How low can the lattice energy of rigid-ion AlP be, over all crystal structures?

Ions are modelled as classical hard spheres with central point charges: Al³⁺ of radius 0.55 Å and P³⁻ of radius 2.1 Å. Two ions that don't overlap have the energy Z_i Z_j/r, with r in Å, so the unit is e²/(4πε₀ Å), about 14.4 eV. The radii only define a model, which needn't reproduce a real compound. Bound E₀, the infimum of the Ewald energy per formula unit over all periodic arrangements with the composition AlP, at any density and with any cell.

Bounds are rounded outwards (lower ones down, upper ones up). Gaps and the bounds on M come from the printed energy bounds.

Onsager spreads each charge over its ion's surface. By Newton's theorem no pair energy changes, and the total with the self-energies Z²/(2R) is a nonnegative field energy. So E₀ ≥ −(9/0.55 + 9/2.1)/2 ≈ −(16.3636 + 4.2857)/2 ≥ −10.33. Shells of like sign may overlap, since that only lowers their repulsion. So the cations' shells can grow by δ if the anions' shrink by δ. The best δ solves 9/(0.55 + δ)² = 9/(2.1 − δ)², and δ = 0.77 gives E₀ ≥ −(9/1.32 + 9/1.33)/2 ≈ −(6.8182 + 6.7669)/2 ≥ −6.80.

The contact distances are Al–Al 1.1, Al–P 2.65, P–P 4.2, and the radius ratio is 0.26. Each structure type (or its antitype) below has its free parameters tuned within a range and is shrunk until ions touch. Only the nearest shells are listed.
type | P around Al | touching, to 0.5% | volume (Å³) | E, at most
wurtzite (c/a = 1.5) | 4 at 2.65, 1 at 4.01 | Al–P, P–P | 56.8 | −5.580
zinc blende | 4 at 2.65, 12 at 5.07 | Al–P | 57.3 | −5.563
hexagonal BN (c/a = 1.42) | 3 at 2.65, 2 at 3.26 | Al–P, P–P | 59.5 | −5.441
rock salt | 6 at 2.97, 8 at 5.14 | P–P | 52.4 | −5.295
NiAs (c/a = 1.63) | 6 at 2.97, 6 at 5.14 | P–P | 52.4 | −5.238
CsCl | 8 at 3.64, 24 at 6.96 | P–P | 74.1 | −4.361
The first is P6₃mc with a = 4.437 and c/a = 1.501, Al at (1/3, 2/3, 0), P at (1/3, 2/3, 0.398).
The wurtzite type lies 1.22 above the better smearing bound. No shells overlap in it, so all of that is field energy.

More generally, replace each pair energy by a smooth h_ij(r) that is no larger beyond contact. If the matrix of Fourier transforms ĥ_ij(k) is positive semidefinite, the sum of h over all pairs and self-pairs is a sum of squares over k, so E₀ ≥ −[h_AlAl(0) + h_PP(0)]/2. A semidefinite program takes h_ij as a Gaussian-smoothed pair energy plus a polynomial in r² times a Gaussian, and interval arithmetic verifies it. Its dual is the relaxed optimum, a set of neighbour shells (uncertified, and counted only above 0.02 neighbours) that no crystal need have. Gaps are relative to the best lattice energy found.
method | P touching Al | h_AlAl(0), h_PP(0) | lower bound | gap | seconds (per Gaussian width)
ionic radii | – | 16.364, 4.286 | −10.33 | 85% | –
shifted radii | – | 6.818, 6.767 | −6.80 | 22% | –
degree 3 | 5.11 | 5.115, 6.660 | −5.888 | 5.5% | 0.3
degree 7 | 4.61 | 4.97644, 6.47159 | −5.725 | 2.6% | 0.4
degree 15 | 4.55 | 4.931, 6.484 | −5.708 | 2.3% | 1.0
degree 23 | 4.54 | 4.9296, 6.4845 | −5.708 | 2.3% | 1.7
So −5.708 ≤ E₀ ≤ −5.580.

nearest shells | relaxed optimum | wurtzite type
Al around Al | 10.8 at 4.12, 4.26 at 5.04 | 6 at 4.20, 6 at 4.44
P around Al | 4.54 at 2.65, 12.3 at 5.01 | 4 at 2.65, 1 at 4.01
P around P | 13.1 at 4.20, 10.1 at 6.46 | 6 at 4.20, 6 at 4.44
Without the hard cores between like charges, the bound falls to −6.058, and the optimum has P–P pairs at 3.44.

Write E = −9M/2.65, so that M is the Madelung constant at the contact distance. The wurtzite type has M ≥ 1.643, and no arrangement of these ions has M > 1.681.